Certified bond orders and charges of a C₁₀H₁₀ hydrocarbon with one pentagon in the Hubbard model

The molecule is C₁₀H₁₀, with the SMILES C=CC(C=C)=C1C=CC=C1. Its 10 carbons, numbered in that order, have one π orbital each, and the 10 bonds are 1–2–3–4–5, 6–7–8–9–10, 3–6 and 6–10. The Hamiltonian is H = −t Σ hᵢⱼ + U Σ nᵢ↑nᵢ↓, where hᵢⱼ = Σσ (c†ᵢσ cⱼσ + h.c.) hops along a bond. Here t = 1 and U = 6, so energies are in units of t.

Consider the lowest state of this finite lattice model with 10 π electrons and total spin S = Sᶻ = 0, or the equal mixture if there are several. We bound its expectation values of 12 local operators X, such as h₁₂, n₇, n₁↑n₁↓ and S₁·S₂. A bond's order is ⟨hᵢⱼ⟩/2.

Bounds are rounded outwards (lower ones down, upper ones up, after a tiny safety margin that can shift even round values). Ratios and percentages come from the printed numbers.

The Hückel levels are −2.251, −1.686, −1, −0.724, −0.618, 0.121, 1, 1.396, 1.618 and 2.145, so 10 free electrons close a shell below a gap of 0.739. Atom by atom, the frontier orbitals are (0, 0, 0, 0, 0, 0, 0.60, 0.37, −0.37, −0.60) at −0.618 and (0.50, −0.06, −0.50, −0.06, 0.50, 0.18, 0.24, −0.21, −0.21, 0.24) at 0.121. A Lanczos vector of spin 0 over 63,504 determinants shows that the lowest singlet has ⟨H⟩ ≤ −4.0983, against −2.9431 for the best determinant found, a correlation energy of 1.1552. So that singlet's ⟨X⟩ lies between the least and greatest values over all moments that obey its ceiling on ⟨H⟩, make ⟨A†B⟩ a positive semidefinite matrix, and have ⟨A†Z⟩ = 0 for Z = Σnᵢ − 10 and the total Sᶻ and S⁺. They are also invariant under spin rotations and the four permutations of the atoms that preserve H. A and B run over 1, cᵢσ, nᵢ, nᵢ↑nᵢ↓, cᵢ↑cᵢ↓ and the spins Sᵢ and the families below, together with adjoints, spin-rotated images and i ↔ j.

level | added | moments | ⟨H⟩ ≥ | room under the ceiling | room/correlation energy | seconds for all X
1 | nᵢ↓cᵢ↑ on the 10 atoms | 214 | −5.2314 | 1.1331 | 98% | 1.4
2 | Sᶻᵢcⱼ↑ + S⁻ᵢcⱼ↓ on the 10 bonds; Sᶻᵢcₖ↑ + S⁻ᵢcₖ↓ on the 12 pairs i, k two bonds apart | 751 | −4.3248 | 0.2265 | 20% | 14
3 | c†c and cc on all 45 pairs (the D, Q and G conditions); nᵢcⱼ↑ on the 10 bonds; S⁺ᵢcⱼ↓ on the 10 bonds | 1846 | −4.3050 | 0.2067 | 18% | 140
4 | stationarity conditions, ⟨[H, A†B]⟩ = 0, true of any eigenstate, for A and B of the form cᵢ↑ or nᵢ↓cᵢ↑ | 1863 | −4.2822 | 0.1839 | 16% | 140

Each end of each interval on ⟨X⟩ has its own verified certificate.

X | free electrons | level 1 | level 2 | level 3 | level 4 | symmetry-averaged trial state
h₁₂ | 1.713 | [−0.03, 1.75] | [0.53, 1.39] | [0.548, 1.365] | [0.720, 1.113] | 1.031
h₂₃ | 0.958 | [−0.12, 1.37] | [0.23, 1.04] | [0.261, 1.018] | [0.334, 0.838] | 0.551
h₃₆ | 1.103 | [−0.56, 1.74] | [0.19, 1.40] | [0.225, 1.353] | [0.323, 1.157] | 0.899
h₆₇ | 1.034 | [−0.11, 1.37] | [0.23, 1.01] | [0.254, 0.991] | [0.332, 0.849] | 0.479
h₈₉ | 1.125 | [−0.53, 1.85] | [0.04, 1.31] | [0.060, 1.271] | [0.152, 1.063] | 0.444
h₁₂ − h₈₉ | 0.588 | [−1.36, 1.76] | [−0.49, 1.10] | [−0.451, 1.064] | [−0.185, 0.864] | 0.587
n₆ | 1.092 | [0.60, 1.41] | [0.83, 1.17] | [0.850, 1.148] | [0.942, 1.059] | 0.994
n₇ | 1.134 | [0.77, 1.24] | [0.904, 1.103] | [0.911, 1.095] | [0.968, 1.035] | 1.005
n₁↑n₁↓ | 0.162 | [−0.01, 0.23] | [0.004, 0.114] | [0.005, 0.108] | [0.026, 0.066] | 0.041
n₃↑n₃↓ | 0.154 | [−0.01, 0.42] | [0.008, 0.201] | [0.011, 0.191] | [0.045, 0.133] | 0.072
S₁·S₂ | −0.275 | [−0.75, 0.75] | [−0.69, −0.29] | [−0.684, −0.314] | [−0.665, −0.347] | −0.602
S₈·S₉ | −0.119 | [−0.75, 0.75] | [−0.64, 0.18] | [−0.619, 0.161] | [−0.582, 0.142] | −0.109

Level 2 proves that the interaction lowers ⟨n₁↑n₁↓⟩ and that the interaction lowers ⟨S₁·S₂⟩. No level proves that bond 1–2 has a higher order than 8–9, as in the trial state. Subtracting level 4's intervals of h₁₂ and h₈₉ would give [−0.343, 0.961], 1.24 times as wide as bounding the difference itself. Stationarity narrows the intervals by 7% for S₈·S₉ up to 64% for n₇.

A worse trial state raises the ceiling. At level 3 the interval for h₈₉ then grows like this:

ceiling raised by | room | interval | width/√room
0 | 0.2067 | [0.060, 1.271] | 2.7
0.2 | 0.4067 | [−0.124, 1.501] | 2.5
0.6 | 0.8067 | [−0.387, 1.757] | 2.4
3 | 3.2067 | [−1.434, 2.001] | 1.9

From the first row to the third, the width goes as the room to the power 0.42.